Order of two Bloch levels at R in a simple cubic lattice with space group Pm3̄m

A particle in the infinite continuum has H = −∇² + V, with

V = −0.1 C₁ − 0.05 C₂
C₁ = cos x + cos y + cos z
C₂ = cos(x + y) + cos(x − y) + cyclic

Lengths are in units of a/2π and energies of (2πħ/a)²/2m, for a cube of side a. Reciprocal vectors G = (h, j, l) have integer entries, and |G|² = h² + j² + l².

At Bloch vector k = (1/2, 1/2, 1/2), sector A is even under (x, y, z) → (−y, −x, z) and (−z, y, −x), and odd under (x, y, −z). Sector B is even under (−x, y, z), (−y, −x, z) and (z, y, x). Bound their lowest levels, E_A and E_B, and Δ = E_B − E_A. “+ cyclic” adds the two images, under x → y → z → x, of all the terms before it in its sum.

Bounds are rounded outwards (lower ones down, upper ones up). Percentages, and bounds on Δ for this V, come from the printed numbers.

Term by term, V ≥ v = −(0.1×3 + 0.05×6) = −0.6.

Sector A has symmetrized waves of kinetic energy 0.75, 2.75, 4.75, …, of which eight are needed.

function | kinetic energy t | mean square
f₁ = sin(x/2) sin(y/2) sin(z/2) | 0.75 | 1/8
f₂ = sin(3x/2) sin(y/2) sin(z/2) + cyclic | 2.75 | 3/8
f₃ = sin(3x/2) sin(3y/2) sin(z/2) + cyclic | 4.75 | 3/8
f₄ = sin(5x/2) sin(y/2) sin(z/2) + cyclic | 6.75 | 3/8
f₅ = sin(3x/2) sin(3y/2) sin(3z/2) | 6.75 | 1/8
f₆ = sin(5x/2) sin(3y/2) sin(z/2) + sin(5x/2) sin(y/2) sin(3z/2) + cyclic | 8.75 | 3/4
f₇ = sin(5x/2) sin(3y/2) sin(3z/2) + cyclic | 10.75 | 3/8
f₈ = sin(5x/2) sin(5y/2) sin(z/2) + cyclic | 12.75 | 3/8

C₁f₁ = −(3/2) f₁ + (1/2) f₂
C₂f₁ = (3/2) f₁ − f₂ + (1/2) f₃
Vf₁ = 0.075 f₁ − 0.025 f₃
C₁f₃ = f₂ − (1/2) f₃ + (3/2) f₅ + (1/2) f₆
C₂f₃ = (3/2) f₁ − f₂ + f₃ + f₄ − (1/2) f₆ + f₇ + (1/2) f₈
Vf₃ = −0.075 f₁ − 0.05 f₂ − 0.05 f₄ − 0.15 f₅ − 0.025 f₆ − 0.05 f₇ − 0.025 f₈

So f₁ has energy θ = 0.75 + 0.075 = 0.825, and squared couplings (after normalization) w₃ = 0.025²×3 = 0.001875. Orthogonal to f₁ and f₃, H ≥ t + v ≥ 2.75 − 0.6 = 2.15. So E = 0.8245 is a lower bound if the Schur complement of H − E on f₁ and f₃ is nonnegative. Each other function lowers that by at most the product of its couplings over t + v − E, which leaves 1/8 × [[a, b], [b, c]], with
a = 0.0005
c = 11.7765 − 0.0075/1.3255 − 0.03/5.3255 − 0.00375/7.3255 − 0.0075/9.3255 − 0.001875/11.3255 ≥ 11.76372
b = −0.075
As a > 0 and ac ≥ b², E_A ≥ 0.8245. From above, f₁ + u f₃ has energy (0.825 − 0.15 u + 14.25 u²)/(1 + 3 u²), and u = 0.0064 gives E_A ≤ 0.8246.

Sector B starts at t = 0.75, 2.75, 4.75, …, of which six are needed.

function | t | mean square
g₁ = cos(x/2) cos(y/2) cos(z/2) | 0.75 | 1/8
g₂ = cos(3x/2) cos(y/2) cos(z/2) + cyclic | 2.75 | 3/8
g₃ = cos(3x/2) cos(3y/2) cos(z/2) + cyclic | 4.75 | 3/8
g₄ = cos(5x/2) cos(y/2) cos(z/2) + cyclic | 6.75 | 3/8
g₅ = cos(3x/2) cos(3y/2) cos(3z/2) | 6.75 | 1/8
g₆ = cos(5x/2) cos(3y/2) cos(z/2) + cos(5x/2) cos(y/2) cos(3z/2) + cyclic | 8.75 | 3/4

C₁g₁ = (3/2) g₁ + (1/2) g₂
C₂g₁ = (3/2) g₁ + g₂ + (1/2) g₃
Vg₁ = −0.225 g₁ − 0.1 g₂ − 0.025 g₃
C₁g₂ = (3/2) g₁ + g₂ + g₃ + (1/2) g₄
C₂g₂ = 3 g₁ + (3/2) g₂ + g₃ + g₄ + (3/2) g₅ + (1/2) g₆
Vg₂ = −0.3 g₁ − 0.175 g₂ − 0.15 g₃ − 0.1 g₄ − 0.075 g₅ − 0.025 g₆

Here θ = 0.75 − 0.225 = 0.525, and w₂ = 0.1²×3 = 0.03 and w₃ = 0.025²×3 = 0.001875. Keeping g₁ and g₂, with E = 0.5095 below 4.75 − 0.6:
a = 0.0155 − 0.001875/3.6405 ≥ 0.01498
c = 6.1965 − 0.0675/3.6405 − 0.035625/5.6405 − 0.00375/7.6405 ≥ 6.17115
|b| = |−0.3 − 0.01125/3.6405| ≤ 0.3031
As a > 0 and ac ≥ b², E_B ≥ 0.5095. From above, g₁ + u g₂ has energy (0.525 − 0.6 u + 7.725 u²)/(1 + 3 u²), and u = 0.048 gives E_B ≤ 0.5105.

So far −0.3151 ≤ Δ ≤ −0.314, which already puts B lower. Now let P project on a sector's n functions of least kinetic energy, listed above or not. Ritz's upper bound ignores the rest. Schur's lower bound keeps the couplings to them, but lowers V to −0.6 among them. Aronszajn's lowers W = V + 0.6 ≥ 0 to WP(PWP)⁻¹PW, and also bounds the second level, which Temple's inequality needs.

sector | n | Ritz (upper) | Schur | Aronszajn | Temple | (upper − best lower)/splitting | time
A | 1 | 0.82500 | 0.82443 | 0.82443 | 0.82358 | 0.18% | 3 ms
A | 3 | 0.82452220 | 0.82452190 | 0.82452190 | 0.82452128 | 9.5×10⁻⁵% | 3 ms
A | 7 | 0.82452194 | 0.82452192 | 0.82452192 | 0.82452189 | 6.4×10⁻⁶% | 4 ms
B | 1 | 0.525 | 0.506 | 0.507 | 0.506 | 5.7% | 3 ms
B | 3 | 0.509718 | 0.509696 | 0.509696 | 0.509656 | 0.0070% | 2 ms
B | 7 | 0.50969785 | 0.50969782 | 0.50969782 | 0.50969774 | 9.5×10⁻⁶% | 2 ms

Hence −0.31482412 ≤ Δ ≤ −0.31482407, and B is lower. Among all the levels at this k (uncertified), E_A is band 8 and E_B is band 1.

First-order perturbation theory gives Δ = −0.3. Second order gives 0.825 − 0.001875/4 ≈ 0.8245313 for A, which is provably too high, by about 0.0030% of |Δ|. For B it gives 0.525 − 0.03/2 − 0.001875/4 ≈ 0.5095313, which is provably too low, by about 0.053% of |Δ|.

By Hellmann–Feynman, ⟨C⟩ is a level's slope in that term's amplitude. The means in the converged states are uncertified, and the last column is proved.

term | mean in f₁ | in state A | in g₁ | in state B | Δ without the term
C₁ | −3/2 | −1.50 | 3/2 | 1.64 | [−0.000001, 0.000001]
C₂ | 3/2 | 1.52 | 3/2 | 1.82 | [−0.300, −0.299]